Lower bounds from smaller clusters, for d K⁺ p̄ K⁻

Four point charges move in continuous three-dimensional space, with H = Σ pᵢ²/2mᵢ + Σᵢ<ⱼ qᵢqⱼ/rᵢⱼ and ħ = 1. Particles 1 to 4 are d, p̄, K⁺, K⁻, with charges +1, −1, +1, −1 and masses 17.75, 8.88, 4.672, 4.672 in muon masses, so that energies are in muonic hartree. Only Coulomb forces act, and nothing decays. E is the bottom of the spectrum, at zero total momentum. Labels such as 12 name groups of particles. Bound E by splitting H.

Bounds are rounded outwards (lower ones down, upper ones up), with the hydrogen molecules' inverse masses and each ν in the sums over pairs rounded down. Gaps, and percentages of them, come from the printed numbers.

If H is split into pieces, E is at least the sum of their ground energies. An attraction −g/r with kinetic energy νk²/2, where the momentum k is conjugate to the separation, has the ground energy −g²/(2ν). An isolated pair has ν = 1/mᵢ + 1/mⱼ:
attracting pairs | g | ν | energy alone
12 | 1 | 1/17.75 + 1/8.88 | −2.959
14 | 1 | 1/17.75 + 1/4.672 | −1.849
23 | 1 | 1/8.88 + 1/4.672 | −1.531
34 | 1 | 1/4.672 + 1/4.672 | −1.168

Drop the repulsions (13, 24) and divide each particle's kinetic energy equally among its attractions. Rounded down, the pairs get ν₁₂ = 0.08447; ν₁₄ = 0.1351; ν₂₃ = 0.1633; ν₃₄ = 0.2140, so E ≥ −½[1/0.08447 + 1/0.1351 + 1/0.1633 + 1/0.2140] ≥ −15.019. Better, particle 1 gives 0.74 to 12 and 0.26 to 14; 2 gives 0.96 to 12 and 0.04 to 23; 3 gives 0.67 to 23 and 0.33 to 34; 4 gives 0.63 to 14 and 0.37 to 34. Then ν₁₂ = 0.1497; ν₁₄ = 0.1494; ν₂₃ = 0.1479; ν₃₄ = 0.1498, and E ≥ −½[1/0.1497 + 1/0.1494 + 1/0.1479 + 1/0.1498] ≥ −13.406.

At zero total momentum p₁ can be eliminated, and any combination Σcₙpₙ with cⱼ − cᵢ = 1 (and c₁ = 0) is conjugate to the separation of i and j. A semidefinite program picks
k₁₂ = p₂ + 0.49p₃ + 0.28p₄, ν₁₂ = 0.1504
k₁₄ = 0.15p₂ + 0.34p₃ + p₄, ν₁₄ = 0.204
k₂₃ = −0.23p₂ + 0.77p₃ + 0.16p₄, ν₂₃ = 0.222
k₃₄ = −0.08p₂ − 0.56p₃ + 0.44p₄, ν₃₄ = 0.249
To three decimals, Σνk² is 0.168p₂² + 0.269p₃² + 0.27p₄² + 0.112p₂·p₃ + 0.112p₂·p₄ + 0.112p₃·p₄, and twice the kinetic energy is 0.169p₂² + 0.27p₃² + 0.27p₄² + 0.113p₂·p₃ + 0.113p₂·p₄ + 0.113p₃·p₄. Unrounded, the latter minus the former is positive semidefinite. So E ≥ −½[1/0.1504 + 1/0.204 + 1/0.222 + 1/0.249] ≥ −10.036.

A triple can also keep part of a repulsion. Each takes a positive part of the kinetic form, which fixes its three ν (rounded here, with their shares of the isolated values; the rest of each is spent in triples that lack that pair). Its energy is at least inf (hφ)/φ for its Hamiltonian h and any φ > 0 (Barta). Here log φ is a polynomial of 255 terms in compactified distances, and Bernstein expansions verify the infimum. With optimized shares:
124: potential −0.53/r₁₂ − 0.72/r₁₄ + 0.67/r₂₄, with ν₁₂ = 0.08653 (51%), ν₁₄ = 0.15315 (57%), ν₂₄ = 0.08225 (25%). Its pair 14 alone would have −1.692, and the triple is above −1.7080.
123: potential −0.47/r₁₂ − 0.7/r₂₃ + 0.66/r₁₃, with ν₁₂ = 0.08157 (48%), ν₂₃ = 0.17196 (53%), ν₁₃ = 0.03920 (14%). Its pair 23 alone would have −1.425, and the triple is above −1.4352.
234: potential −0.3/r₂₃ − 0.48/r₃₄ + 0.33/r₂₄, with ν₂₃ = 0.1207 (37%), ν₃₄ = 0.1889 (44%), ν₂₄ = 0.0142 (4.3%). Its pair 34 alone would have −0.6098, and the triple is above −0.6314.
134: potential −0.28/r₁₄ − 0.52/r₃₄ + 0.34/r₁₃, with ν₁₄ = 0.09964 (37%), ν₃₄ = 0.20095 (47%), ν₁₃ = 0.02254 (8.3%). Its pair 34 alone would have −0.6728, and the triple is above −0.6773.
So E ≥ −1.7080 − 1.4352 − 0.6314 − 0.6773 ≥ −4.452.

Alternatively, keep all six forces. At each distance R of its nuclei, a hydrogen molecule's electrons lie above the clamped curve W(R), which includes 1/R and is bounded below separately. Let −ε(s) be the resulting lower bound on the nuclear motion sk²/2 + W, so that ε(0) = 1.1746. Let 2 and 4 play the molecule's electrons, with an inverse mass of at least a = 0.1126, and keep only the relative motion of 1 and 3, whose inverse masses, rounded down, add up to ν = 0.27033. Scaling gives s = ν/a ≥ 2.4, and E ≥ −ε/a = −1.0118/0.1126 ≥ −8.986. Better, give a share θ of the whole potential to this molecule, with a = 0.1126, and the rest to a second, of opposite charges, in which 1 and 3 play the electrons, with inverse mass b = 0.05633. What is left lets the nuclei vibrate with s = (0.27033 − 2b)/a ≥ 1.4 and (0.3266 − 2a)/b ≥ 1.8. So E ≥ −1.0118θ²/a − 1.0118(1 − θ)²/b, whose maximum, near θ = 0.667, is at least −5.990. The value ε = 1.0118 isn't set by the well, but is all that is proved about W beyond R = 170.

From above, the separately calculated fragments 12 + 34 give E ≤ −4.127, which 200 correlated Gaussians don't improve. Relative to that energy:
pieces | E ≥ | gap | seconds
pairs, equal shares | −15.019 | 264% | –
pairs, tuned shares | −13.406 | 225% | –
pairs, mixed momenta | −10.036 | 143% | 0.09
triples | −4.452 | 7.9% | 130
one hydrogen molecule | −8.986 | 118% | –
two hydrogen molecules | −5.990 | 45% | –
Thus −4.452 ≤ E ≤ −4.127, from the row for triples. Triples close 94% of the gap that pairs leave.

The rest is uncertified. The triples' own trial energies add up to −4.419, so up to about 10% of their gap comes from bounding them, and the rest from the splitting. With the repulsions dropped, the best triples would give about −9.75. The last column is the loss, relative to |E|, of the best splitting without that triple and its copies.
triple | loss without it
124 | 26%
123 | 25%
234 | 11%
134 | 12%